Order of two Bloch levels at Γ in a hexagonal lattice with plane group p3m1

A particle in the infinite continuum has H = −∇² + V, with

V = −0.3 C₁ − 0.3 C₂
C₁ = sin x − sin y − sin(x − y)
C₂ = cos(2x − y) + cos(x − 2y) + cos(x + y)

The coordinates are the phases bᵢ·r of the cell's reciprocal basis, so ∇² = ∂x² + ∂x∂y + ∂y², with energies in units of ħ²b₁²/2m. Reciprocal vectors G = (h, j) have integer entries, and |G|² = h² + hj + j².

At Bloch vector k = (0, 0), sector A is even under (x, y) → (−x + y, y) and (−y, −x). Sector B is odd under (−x + y, y) and (−y, −x). Bound their lowest levels, E_A and E_B, and Δ = E_B − E_A.

Bounds are rounded outwards (lower ones down, upper ones up). Percentages and bounds on Δ come from the printed numbers.

Term by term V ≥ −(0.3×3 + 0.3×3) = −1.8, and subdividing the cell proves V ≥ v = −1.68.

Sector A has symmetrized waves of kinetic energy 0, 1, 1, …, of which seven are needed.

function | kinetic energy t | mean square
f₁ = 1 | 0 | 1
f₂ = cos x + cos y + cos(x − y) | 1 | 3/2
f₃ = sin x − sin y − sin(x − y) | 1 | 3/2
f₄ = cos(2x − y) + cos(x − 2y) + cos(x + y) | 3 | 3/2
f₅ = cos 2x + cos 2y + cos(2x − 2y) | 4 | 3/2
f₆ = sin 2x − sin 2y − sin(2x − 2y) | 4 | 3/2
f₇ = sin(3x − 2y) − sin(3x − y) + sin(2x − 3y) − sin(2x + y) − sin(x − 3y) + sin(x + 2y) | 7 | 3

C₁f₁ = f₃
C₂f₁ = f₄
Vf₁ = −0.3 f₃ − 0.3 f₄
C₁f₃ = (3/2) f₁ − f₂ + f₄ − (1/2) f₅
C₂f₃ = f₃ − f₆ − (1/2) f₇
Vf₃ = −0.45 f₁ + 0.3 f₂ − 0.3 f₃ − 0.3 f₄ + 0.15 f₅ + 0.3 f₆ + 0.15 f₇

So f₁ has energy θ = 0, and squared couplings (after normalization) w₃ = 0.3²×(3/2) = 0.135 and w₄ = 0.3²×(3/2) = 0.135. Orthogonal to f₁ and f₃, H ≥ t + v ≥ 1 − 1.68 = −0.68. So E = −0.761 is a lower bound if the Schur complement of H − E on f₁ and f₃ is nonnegative. Each other function lowers that by at most the product of its couplings over t + v − E, which leaves [[a, b], [b, c]], with
a = 0.761 − 0.135/2.081 ≥ 0.6961
c = 2.1915 − 0.135/0.081 − 0.135/2.081 − 0.16875/3.081 − 0.0675/6.081 ≥ 0.394
|b| = |−0.45 − 0.135/2.081| ≤ 0.5149
As a > 0 and ac ≥ b², E_A ≥ −0.761. From above, f₁ + u f₃ has energy (−0.9 u + 1.05 u²)/(1 + 1.5 u²), and u = 0.35 gives E_A ≤ −0.157.

Sector B starts at t = 3, 7, 7, …, of which seven are needed.

function | t | mean square
g₁ = sin(2x − y) − sin(x − 2y) − sin(x + y) | 3 | 3/2
g₂ = cos(3x − 2y) − cos(3x − y) − cos(2x − 3y) + cos(2x + y) + cos(x − 3y) − cos(x + 2y) | 7 | 3
g₃ = sin(3x − 2y) + sin(3x − y) − sin(2x − 3y) − sin(2x + y) − sin(x − 3y) − sin(x + 2y) | 7 | 3
g₄ = sin(4x − 2y) − sin(2x − 4y) − sin(2x + 2y) | 12 | 3/2
g₅ = cos(4x − 3y) − cos(4x − y) − cos(3x − 4y) + cos(3x + y) + cos(x − 4y) − cos(x + 3y) | 13 | 3
g₆ = sin(4x − 3y) + sin(4x − y) − sin(3x − 4y) − sin(3x + y) − sin(x − 4y) − sin(x + 3y) | 13 | 3
g₇ = cos(5x − 3y) − cos(5x − 2y) − cos(3x − 5y) + cos(3x + 2y) + cos(2x − 5y) − cos(2x + 3y) | 19 | 3

C₁g₁ = (1/2) g₂
C₂g₁ = −g₁ + (1/2) g₄
Vg₁ = 0.3 g₁ − 0.15 g₂ − 0.15 g₄
C₁g₂ = g₁ − (1/2) g₃ + g₄ − (1/2) g₆
C₂g₂ = −(1/2) g₂ − (1/2) g₅ + (1/2) g₇
Vg₂ = −0.3 g₁ + 0.15 g₂ + 0.15 g₃ − 0.3 g₄ + 0.15 g₅ + 0.15 g₆ − 0.15 g₇

Here θ = 3 + 0.3 = 3.3, and w₂ = 0.15²×2 = 0.045 and w₄ = 0.15² = 0.0225. Keeping g₁ and g₂, with E = 3.2845 below 7 − 1.68:
a = 0.0155 − 0.0225/7.0355 ≥ 0.0123
c = 7.731 − 0.045/2.0355 − 0.09/7.0355 − 0.09/8.0355 − 0.045/14.0355 ≥ 7.68169
|b| = |−0.3 − 0.045/7.0355| ≤ 0.3064
As a > 0 and ac ≥ b², E_B ≥ 3.2845. From above, g₁ + u g₂ has energy (3.3 − 0.6 u + 14.3 u²)/(1 + 2 u²), and u = 0.039 gives E_B ≤ 3.2884.

So far 3.4415 ≤ Δ ≤ 4.0494, which already puts A lower. Now let P project on a sector's n functions of least kinetic energy, listed above or not. Ritz's upper bound ignores the rest. Schur's lower bound keeps the couplings to them, but lowers V to −1.68 among them. Aronszajn's lowers W = V + 1.68 ≥ 0 to WP(PWP)⁻¹PW, and also bounds the second level, which Temple's inequality needs.

sector | n | Ritz (upper) | Schur | Aronszajn | Temple | (upper − best lower)/splitting | time
A | 1 | 0.00 | −0.86 | −0.78 | no bound | 22% | 4 ms
A | 3 | −0.17 | −0.32 | −0.31 | −0.60 | 3.9% | 4 ms
A | 8 | −0.26144 | −0.26203 | −0.26201 | −0.26811 | 0.016% | 4 ms
A | 19 | −0.26194380 | −0.26194383 | −0.26194383 | −0.26194445 | 8.5×10⁻⁷% | 4 ms
B | 1 | 3.300 | 3.274 | 3.275 | 3.266 | 0.70% | 3 ms
B | 3 | 3.2884 | 3.2845 | 3.2846 | 3.2812 | 0.11% | 3 ms
B | 8 | 3.2853014 | 3.2852997 | 3.2852998 | 3.2852939 | 4.5×10⁻⁵% | 3 ms

Hence 3.54724360 ≤ Δ ≤ 3.54724523, and A is lower. Among all the levels at this k (uncertified), E_A is band 1 and E_B is band 13.

First-order perturbation theory gives Δ = 3.3. Second order gives 0 − 0.135/1 − 0.135/3 ≈ −0.18000 for A, which is provably too high, by about 2.3% of |Δ|. For B it gives 3.3 − 0.045/4 − 0.0225/9 ≈ 3.28625, which is provably too high, by about 0.027% of |Δ|.

Against E_A ≈ −0.2619438, at n = 8 the Ritz value, −0.2614475, is 0.0004963 too high and the Schur bound, −0.2620289, is 0.0000851 too low. The omitted part of the state has mean kinetic energy 9.6 and mean potential −0.3 (uncertified), where the bound assumes −1.68. Giving every omitted function the least of their kinetic energies, 9, makes the Schur bound −0.2620769, which multiplies its error by 1.6. Using the floor −1.8 instead makes the Schur bound −0.2620378, which multiplies its error by 1.1.